Weighted cluster bounds for the Hubbard model of poly(azomethine vinylene)

An infinite chain of C3H3N units is modelled by one π orbital on each of the sites A, C, D (carbon); B (imine nitrogen). Each cell's bonds, with the far end's cell offset in brackets, are of four types:
  α: A–B, with t = 2.6
  β: C–D, with t = 2.6
  γ: B–C, with t = 2.2
  δ: D–A(1), with t = 2.2
Each site has two bonds.

  H = −Σ_bonds t T_ij + Σ_sites [(U/2) q_i² + ε q_i],

with T_ij = Σ_σ (c†_iσ c_jσ + h.c.) and q_i = n_i − 1. Here U = 6; ε = 0 on A, C and D; ε = −1.2 on B. Energies are in eV. There is n = 1 electron per site, and e is the ground-state energy per site. How well do clusters of 2 to 7 sites, and stars, bound e from below?

Bounds are rounded outwards (lower ones down, upper ones up), and levels are rounded down unless marked “about”. Unless stated otherwise, gaps and percentages come from the printed numbers.

Single bonds. Sharing each site's terms equally among its bonds writes H as a sum of two-site operators h.
  α, 1 per cell (1 = A, 2 = B): h = −2.6 T_12 + 1.5(q_1² + q_2²) − 0.6 q_2. With N = 0 to 4 electrons the lowest levels are 3.6, 1.8 − 0.1√685 ≥ −0.8173, −3.9309, 1.2 − 0.1√685 ≥ −1.4173 and 2.4.
  β, 1 per cell (1 = C, 2 = D): h = −2.6 T_12 + 1.5(q_1² + q_2²). The levels are 3, −1.1, 1.5 − 0.1√2929 ≥ −3.9121, −1.1 and 3.
  γ, 1 per cell (1 = B, 2 = C): h = −2.2 T_12 + 1.5(q_1² + q_2²) − 0.6 q_1. The levels are 3.6, 1.8 − 0.1√493 ≥ −0.4204, −3.1686, 1.2 − 0.1√493 ≥ −1.0204 and 2.4.
  δ, 1 per cell (1 = D, 2 = A): h = −2.2 T_12 + 1.5(q_1² + q_2²). The levels are 3, −0.7, 1.5 − 0.1√2161 ≥ −3.1487, −0.7 and 3.
The minima add, so e ≥ [−3.9309 − 3.9121 − 3.1686 − 3.1487]/4 ≥ −3.5401.

Stars. Give each site its own terms, with μ = −0.5, and half of each of its bonds. Its neighbours then enter through a single orbital 2, with hopping ½√(Σt²).
  A: Σt² = 2.6² + 2.2², so h = −√2.9 T_12 + 3 q_1² + 0.5 q_1, with lowest level −2.2359 at N = 2.
  B: Σt² = 2.6² + 2.2², so h = −√2.9 T_12 + 3 q_1² − 0.7 q_1, with lowest level −2.2497 at N = 2.
  C: Σt² = 2.6² + 2.2², so h = −√2.9 T_12 + 3 q_1² + 0.5 q_1, with lowest level −2.2359 at N = 2.
  D: Σt² = 2.6² + 2.2², so h = −√2.9 T_12 + 3 q_1² + 0.5 q_1, with lowest level −2.2359 at N = 2.
So e ≥ [−2.2359 − 2.2497 − 2.2359 − 2.2359]/4 ≥ −2.2394.

Upper bounds come from trial states. Uncorrelated sites, filled at random so as to minimize just the on-site terms, have energy 0. A Hartree–Fock state (local spins up to 0.24, hardly any net spin) gives e ≤ −1.6630. Matrix-product states of bond dimension 16 and 40 give e ≤ −1.8875 and −1.8909. A gap is the distance from a lower bound to −1.8909, relative to the energy 1.8909 gained over the uncorrelated sites.

Anderson's clusters. Averaging a ground state over the lattice's symmetries keeps its energy and gives equivalent terms equal means. So if a cluster operator h has the same total coefficient, for each type of term, as one cell of H − μ Σ q_i, then 4e = ⟨h⟩, which is at least the lowest level λ of h over all sectors of particle number and Sᶻ. Each bound has its own best μ, and a cluster's means refer to a mixture of the lowest states of h with the right density. Several clusters (I, II, …) may share h, and then their λ add. In equal sharing, each of them counts once for every symmetric copy that it has per cell. The table gives the lower bound on e when each total is shared equally, and when the shares are optimized. Sites are named by position, so B1 is site B of cell 1.
row | sites | bonds | largest sector | equal weights | optimized | gap | seconds
(a) | A0 B0 C0; C0 D0 A1; B0 C0 D0 | 1α 1γ; 1β 1δ; 1β 1γ | 9 | −2.5243 | −2.2790 | 21% | 0.2
(b) | A0 B0 C0 D0; C0 D0 A1 B1 | 1α 1β 1γ; 1α 1β 1δ | 36 | −2.2592 | −2.1702 | 15% | 0.2
(c) | A0 B0 C0 D0 A1; B0 C0 D0 A1 B1 | 1α 1β 1γ 1δ; 1α 1β 1γ 1δ | 100 | −2.1539 | −2.0267 | 7.2% | 0.4
(d) | A0 B0 C0 D0 A1 B1 | 2α 1β 1γ 1δ | 400 | −2.0440 | −2.0108 | 6.3% | 0.2
(e) | A0 B0 C0 D0 A1 B1 C1 | 2α 1β 2γ 1δ | 1225 | −2.0834 | −1.9407 | 2.6% | 1
With equal weights (e) loses to some smaller cluster. Optimized, (c) with 5 sites beats every equal-weight row.

Number the sites as listed, from 1. Row (a) has bonds α 12, γ 23 in I, β 12, δ 23 in II and β 23, γ 12 in III. Its optimized weights, at μ = −0.68, round to
  h on I = −2.6 T_12 − 1.72 T_23 + 2.02 q_1² + 3.01 q_2² − 0.14 q_3² − 0.51 q_2 − 0.07 q_3.
  h on II = −2.09 T_12 − 2.2 T_23 + 0.98 q_3² + 1.4 q_1² + 2.98 q_2² + 0.68 q_3 + 0.66 q_1 + 0.67 q_2.
  h on III = −0.51 T_23 − 0.48 T_12 − 0.01 q_1² + 1.74 q_2² + 0.02 q_3² − 0.01 q_1 + 0.09 q_2 + 0.01 q_3.
With 0, 1, 2, … electrons the lowest levels are about 5.47, −0.34, −4.12, −4.269, −4.267, −0.87, 4.31 on I; 3.35, −1.23, −4.077, −4.069, −2.74, 1.45, 7.37 on II; 1.66, −0.25, −0.774, −0.777, −0.776, −0.23, 1.84 on III. The proved minima give e ≥ [−4.2695 − 4.0768 − 0.7766]/4 ≥ −2.2808. A separate certificate, not shown, has less rounded coefficients, and its own minima over all particle numbers give −2.2790.

Row (b) has bonds α 12, β 34, γ 23 in I and α 34, β 12, δ 23 in II. Its optimized weights, at μ = −0.18, round to
  h on I = −2.12 T_12 − 0.48 T_34 − 2.2 T_23 + 1.16 q_1² + 3.39 q_2² + 1.84 q_3² − 0.38 q_4² − 1.01 q_2 + 0.03 q_1 + 0.11 q_3 + 0.01 q_4.
  h on II = −0.48 T_34 − 2.12 T_12 − 2.2 T_23 + 1.84 q_3² − 0.39 q_4² + 1.16 q_1² + 3.38 q_2² − 0.01 q_4 + 0.15 q_3 + 0.07 q_1 + 0.17 q_2.
The levels are about 6.87, 0.54, −3.44, −4.356, −4.357, −4.346, −3.47, 0.06, 5.15 on I; 5.61, 0.10, −3.52, −4.319, −4.324, −4.323, −3.32, 0.56, 6.37 on II. The proved minima give e ≥ [−4.3568 − 4.3239]/4 ≥ −2.1702.

Row (d) has bonds α 12 56, β 34, γ 23, δ 45. Its optimized weights, at μ = 0.6, round to
  h = −1.3 T_12 − 1.3 T_56 − 2.6 T_34 − 2.2 T_23 − 2.2 T_45 + 0.3 q_1² + 2.7 q_5² + 2.7 q_2² + 0.3 q_6² + 3 q_3² + 3 q_4² − 1.17 q_2 − 0.63 q_6 − 0.57 q_1 − 0.03 q_5 − 0.6 q_3 − 0.6 q_4.
The levels are about 15.60, 8.13, 1.84, −2.29, −5.41, −6.80, −8.043, −7.997, −7.81, −5.89, −2.96, 2.13, 8.40. The proved minimum gives e ≥ −8.0430/4 ≥ −2.0108.

Row (e) has bonds α 12 56, β 34, γ 23 67, δ 45. In its certificate, at μ = −0.32, h is the sum over rows of the coefficient times the average of the operators.
operators | equal share | mean at equal shares (uncertified) | optimized coefficient, rounded
T_ij on α bonds, total −2.6:
  T_12 | 1/2 | 1.63 | −0.59
  T_56 | 1/2 | 1.14 | −2.01
T_ij on γ bonds, total −2.2:
  T_23 | 1/2 | 0.62 | −1.5
  T_67 | 1/2 | 1.22 | −0.7
q_i² on A, total 3:
  q_1² | 1/2 | 0.26 | 0.14
  q_5² | 1/2 | 0.32 | 2.86
q_i² on B, total 3:
  q_2² | 1/2 | 0.30 | 1.24
  q_6² | 1/2 | 0.31 | 1.76
q_i² on C, total 3:
  q_3² | 1/2 | 0.34 | 3.06
  q_7² | 1/2 | 0.19 | −0.06
q_i on B, total −0.88:
  q_2 | 1/2 | 0.07 | −0.36
  q_6 | 1/2 | 0.08 | −0.52
q_i on A, total 0.32:
  q_1 | 1/2 | −0.06 | −0.01
  q_5 | 1/2 | −0.03 | 0.33
q_i on C, total 0.32:
  q_3 | 1/2 | −0.02 | 0.33
  q_7 | 1/2 | −0.03 | −0.01
The terms that leave no choice add −2.6 T_34 − 2.2 T_45 + 3 q_4² + 0.32 q_4.
The levels are about 11.92, 5.49, 0.16, −3.26, −5.95, −7.16, −7.759, −7.763, −7.764, −7.28, −6.34, −3.96, −0.62, 5.09, 12.08. The proved minimum gives e ≥ −7.7637/4 ≥ −1.9410. A separate certificate with less rounded coefficients gives −1.9407. Equal weights let ⟨T_67⟩ exceed ⟨T_23⟩ by 0.60, and the optimum brings both to about 0.96.

Reweighting (e) gains 0.1427, or 74% of its gap at equal weights. By the unrounded bounds of separate runs, reweighting only T_ij gives 24% of that gain, only q_i² gives 16% and only q_i gives 1%. Reweighting all but T_ij gives 18%, all but q_i² gives 25% and all but q_i gives 97%.

The gap 0.0498 of (e) splits among the terms of H by the difference of their uncertified means:
term | coefficient per site | mean in the bound | in the best trial state | part of the gap
T_ij on α bonds | −0.65 | 1.415 | 1.495 | −0.052
T_ij on β bonds | −0.65 | 1.398 | 1.495 | −0.063
T_ij on γ bonds | −0.55 | 0.956 | 0.773 | 0.101
T_ij on δ bonds | −0.55 | 0.953 | 0.776 | 0.097
q_i² on A | 0.75 | 0.321 | 0.311 | −0.008
q_i² on B | 0.75 | 0.331 | 0.315 | −0.012
q_i² on C | 0.75 | 0.311 | 0.307 | −0.003
q_i² on D | 0.75 | 0.322 | 0.307 | −0.011
q_i on B | −0.3 | 0.088 | 0.084 | 0.001

Result: −1.9407 ≤ e ≤ −1.8909 eV, a gap of 2.6%. The lower bound comes from the separate certificate for row (e). The best mean-field energy found, −1.6630, is too high by 0.2279 to 0.2777.